A moment bootstrap for the Hubbard model with exchange on the diamond lattice at n = 1

Spin-½ electrons move on an infinite three-dimensional lattice with sites A and B in each cell. Each cell's bonds, with the far end's cell offset in brackets, are A–B, B–A(1,0,0), B–A(0,1,0), B–A(0,0,1). Each site has four bonds.

  H = Σ_bonds [−t T_ij + J S_i·S_j] + Σ_sites (U/2) q_i²,

with T_ij = Σ_σ (c†_iσ c_jσ + h.c.), q_i = n_i − 1 and S_i the spin at i. Here t = 1, J = −0.4 and U = 4. There is n = 1 electron per site, and e is the ground-state energy per site. Which families of operators raise the lower bound on e most?

Bounds on e are rounded outwards (lower ones down, upper ones up). Gaps and percentages come from the rounded bounds.

For any operators O_a, the matrix ⟨O_a† O_b⟩ is positive semidefinite. The expectation values (moments) of a ground state averaged over the symmetries of H, particle–hole included, obey this. So the least energy of all symmetric moments that do, and that have the given density, is a lower bound, which a sum of squares certifies. Sites are named by position, so B100 is site B of cell (1,0,0). The equation of motion
  [c↑(A111), H] = −[c↑(B011) + c↑(B101) + c↑(B110) + c↑(B111)] + 4(n↓(A111) − ½) c↑(A111) − 0.2([S(B011) + S(B101) + S(B110) + S(B111)]·σ c(A111))↑
suggests which O to try, with σ the Pauli matrices.

Positive density matrices on single bonds, kept throughout, give e ≥ −2.7608. At that optimum the amplitudes g = ⟨c†_i↑ c_j↑⟩ around a site have Σg² = 4 × 0.4925² ≈ 0.970, above Pauli's limit ⟨n↑⟩(1 − ⟨n↑⟩) = 0.500 × 0.500 ≈ 0.250. Operators are taken from windows: those of radius 0 to 2, counted in bonds, around the sites A000 B000 A001 A010 hold 4, 14 and 38 sites. Taking as O every c_i and c†_i in the largest window gives −1.4373. That optimum has Σg² = 4 × 0.2314² ≈ 0.214. The site is empty, spin up, spin down or doubly occupied with probabilities 0.070, 0.430, 0.430 and 0.070, for which Cauchy–Schwarz allows 0.430(√0.070 + √0.070)² ≈ 0.120, so no state has these moments. Adding b_iσ = (2n_i,−σ − 1)c_iσ gives −1.1457. With windows of radius 0, 1 and 2 this bound is −1.4703, −1.1751 and −1.1457.

Upper bounds come from trial states. Uncorrelated sites, filled at random so as to minimize just the on-site terms, have energy 0. A Hartree–Fock state (local spins up to 0.23, hardly any net spin) gives e ≤ −0.7604. Separate rods holding 3/4 of the bonds, in matrix-product states of bond dimension 50, give e ≤ −0.5841. A gap is the distance from a lower bound to −0.7604, relative to the energy 0.7604 gained over the uncorrelated sites.

Each round now tries every remaining family and keeps the best. One-site operators fill the window of radius 2, and the others that of radius 1, which has 13 bonds. Here a pair i, j is a bond; a triple i, j, k is any three connected sites; l is two bonds from i. Adjoints and all spin components are included. The 4-site ρ is the density matrix of the sites A000 B000 A001 A010. A ground state also has ⟨[H, O]⟩ = 0, which is tried for number-conserving O of low degree whose equation needs no new moments. Trials above a size limit were skipped. Each entry is the rise of the rounded lower bound, in percent of the distance 0.3853 from −1.1457 to the upper bound, and 0 stands for anything under 0.05.
family | new moments at first | round 1 | round 2 | round 3 | round 4 | round 5
{n_i, n_i², S_i, c†_i c_j} | 86 | 23.9 | 0 | 0 | 0.2 | 0.1
{c_i c_i, c_i c_j} | 29 | 23.9 | 0 | 0 | 0 | 0
q_i c_j | 39 | 22.4 | 0.1 | 0.4 | kept | kept
S_i c_j | 48 | 46.5 | kept | kept | kept | kept
c†_i c_j c_j | 39 | 20.4 | 0.1 | 0.1 | 1.2 | kept
q_i q_j | 8 | 0 | 0 | 0 | 0 | 0
c†_i c_j c_k | 269 | 4.8 | 0.9 | not tried | not tried | not tried
q_i q_j c_k | 186 | 0 | 0 | 0 | 0.6 | not tried
c_i c_j c_k | 37 | 0 | 0 | 0 | 0 | 0
c_i c_l | 64 | 0 | 0 | 0 | 0 | 0
S_i c_l | 119 | 2.2 | 1.8 | kept | kept | kept
4-site ρ | 105 | 20.0 | 0 | 0.2 | 0.5 | 1.4
⟨[H, O]⟩ = 0 | 0 | no equations | 0 | 0 | 0 | 0.1
Once q_i c_j is in, the gain from c†_i c_j c_j grows from 0.1% to 1.2%. Once c†_i c_j c_j is in, the gain from 4-site ρ grows from 0.5% to 1.4%. Most of what {n_i, n_i², S_i, c†_i c_j} offered in round 1 is also supplied by S_i c_j. Most of what {c_i c_i, c_i c_j} offered in round 1 is also supplied by S_i c_j.

In the ladder each row adds to those above it. The last columns are some uncertified means at one optimum. Sums and limits use their unrounded values.
added | moments | largest matrix | seconds for this solve alone | lower bound | gap | q_i² | T_ij | S_i·S_j | Σg² | its Cauchy–Schwarz limit
bonds only | 7 | 4 | <0.1 | −2.7608 | 263% | 0.414 | 1.970 | −0.440 | 0.970 | 0.243
c_i | 14 | 38 | <0.1 | −1.4373 | 89% | 0.140 | 0.926 | −0.169 | 0.214 | 0.120
b_i | 32 | 76 | <0.1 | −1.1457 | 51% | 0.247 | 0.811 | 0.022 | 0.164 | 0.186
S_i c_j | 80 | 102 | 0.1 | −0.9666 | 27% | 0.320 | 0.843 | −0.098 | 0.178 | 0.218
S_i c_l | 252 | 162 | 0.7 | −0.9596 | 26% | 0.322 | 0.843 | −0.104 | 0.178 | 0.218
q_i c_j | 334 | 188 | 1 | −0.9582 | 26% | 0.322 | 0.844 | −0.107 | 0.178 | 0.218
c†_i c_j c_j | 429 | 214 | 2 | −0.9537 | 25% | 0.325 | 0.846 | −0.110 | 0.179 | 0.219
4-site ρ | 517 | 214 | 3 | −0.9484 | 25% | 0.328 | 0.847 | −0.112 | 0.179 | 0.220
A spin with four neighbours has Σ_j S_i·S_j ≥ −1.5. In the row 'bonds only', a site holds a spin with probability 0.586, which allows −0.879, yet the sum is −1.759. The later rows respect this to 0.01.

From the bound −0.9484 after round 5, leaving out c_i costs 0.1765; b_i costs 0.1038; S_i c_j costs 0.0484; S_i c_l costs 0.0103; c†_i c_j c_j costs 0.0078; q_i c_j costs 0.0062; 4-site ρ costs 0.0053.

The gap 0.1880 of the best bound splits among the terms of H by the difference of their uncertified means:
term | coefficient per site | mean in the bound | in the best trial state | part of the gap
q_i² | 2 | 0.3280 | 0.3943 | 0.133
T_ij | −2 | 0.8470 | 0.8210 | 0.052
S_i·S_j | −0.8 | −0.1120 | −0.1160 | 0.003

Result: −0.9484 ≤ e ≤ −0.7604, a gap of 25%.